A ring of 16 squares around 1/6 of a flux quantum

· A B C D ·
E F ○ ○ G H
I J ○ K L ·
· M N O P ·

A flux f = 1/6 threads the hole ○, and the lettered unit squares are field-free, with Neumann walls. Bound the lowest eigenvalue λ₁ of the continuum magnetic Laplacian.

Bounds, including those on the difference between two levels, are rounded outwards (lower ones down, upper ones up). Gaps and that difference come from the printed bounds.

For an upper bound, let ψ have constant modulus, and let its phase change only across the strips from the hole to the outside: B, C and N of length 1; EF, GH, IJ, KL and KO of length 2. They cross at right angles in K, and add like resistors, to Σ1/length = 11/2, so λ₁ ≤ (π/3)²/(16×11/2) ≤ 0.0125.

From below, split ψ into its means on the squares and a remainder, which costs at least π². That gives 1/λ₁ ≤ 1/a + 1/π², where a is the lowest level of the squares' graph Laplacian, with the phase π/3 on MN. Less 0.00635, that matrix has these Gaussian pivots:

square | neighbours | diagonal | pivot
A | B F | 1.99365 | 1.994
B | A C | 1.99365 | 1.492
C | B D | 1.99365 | 1.323
D | C G | 1.99365 | 1.238
E | F I | 1.99365 | 1.994
F | A E J | 2.99365 | 1.684
G | D H L | 2.99365 | 2.161
H | G | 0.99365 | 0.531
I | E J | 1.99365 | 1.339
J | F I M | 2.99365 | 1.117
K | L O | 1.99365 | 1.994
L | G K P | 2.99365 | 1.602
M | J N | 1.99365 | 1.086
N | M O | 1.99365 | 1.073
O | K N P | 2.99365 | 1.362
P | L O | 1.99365 | 7.8×10⁻⁵

All 16 are positive, so a > 0.00635 and λ₁ ≥ 0.00634. On Crouzeix–Raviart triangles of diameter h:

h | edges | Liu's bound | linear Ritz | gap/Ritz | time
1 | 110 | 0.00708 | 0.00906 | 22% | 20 ms
1/2 | 412 | 0.00757 | 0.00837 | 9.6% | 40 ms
1/4 | 1592 | 0.00778 | 0.00811 | 4.1% | 70 ms
1/8 | 6256 | 0.00787 | 0.00801 | 1.7% | 0.2 s

Given Liu's bound on a higher level, Lehmann–Goerisch with quartic elements encloses two.

f | graph bound | given | λ₁ | λ₂ | strips' bound
1/16 | 0.000895 | λ₃ ≥ 0.366 | 0.001119 to 0.001120 | 0.2112 to 0.2113 | π²/5632 ≤ 0.00176
1/8 | 0.00356 | λ₃ ≥ 0.386 | 0.004471 to 0.004472 | 0.1951 to 0.1952 | π²/1408 ≤ 0.00701
1/6 | 0.00634 | λ₃ ≥ 0.404 | 0.007939 to 0.007940 | 0.1816 to 0.1817 | π²/792 ≤ 0.0125
1/4 | 0.0141 | λ₃ ≥ 0.443 | 0.01779 to 0.01780 | 0.1522 to 0.1523 | π²/352 ≤ 0.0281
3/8 | 0.0314 | λ₃ ≥ 0.504 | 0.03957 to 0.03958 | 0.1093 to 0.1094 | 9π²/1408 ≤ 0.0631
7/16 | 0.0422 | λ₃ ≥ 0.527 | 0.05307 to 0.05309 | 0.09027 to 0.09029 | 49π²/5632 ≤ 0.0859
1/2 | 0.0508 | λ₃ ≥ 0.536 | 0.06351 to 0.06352 | 0.07798 to 0.07799 | π²/88 ≤ 0.113

At f = 1/2 they avoid crossing by 0.0144 to 0.0145, and the lower quartic state has these probabilities, in percent and uncertified:

   ·  1.9  0.3  0.7  2.9    ·
 5.4  4.3    ○    ○  5.7  6.3
 6.6  6.9    ○ 10.0  9.0    ·
   ·  8.9 10.0 10.6 10.5    ·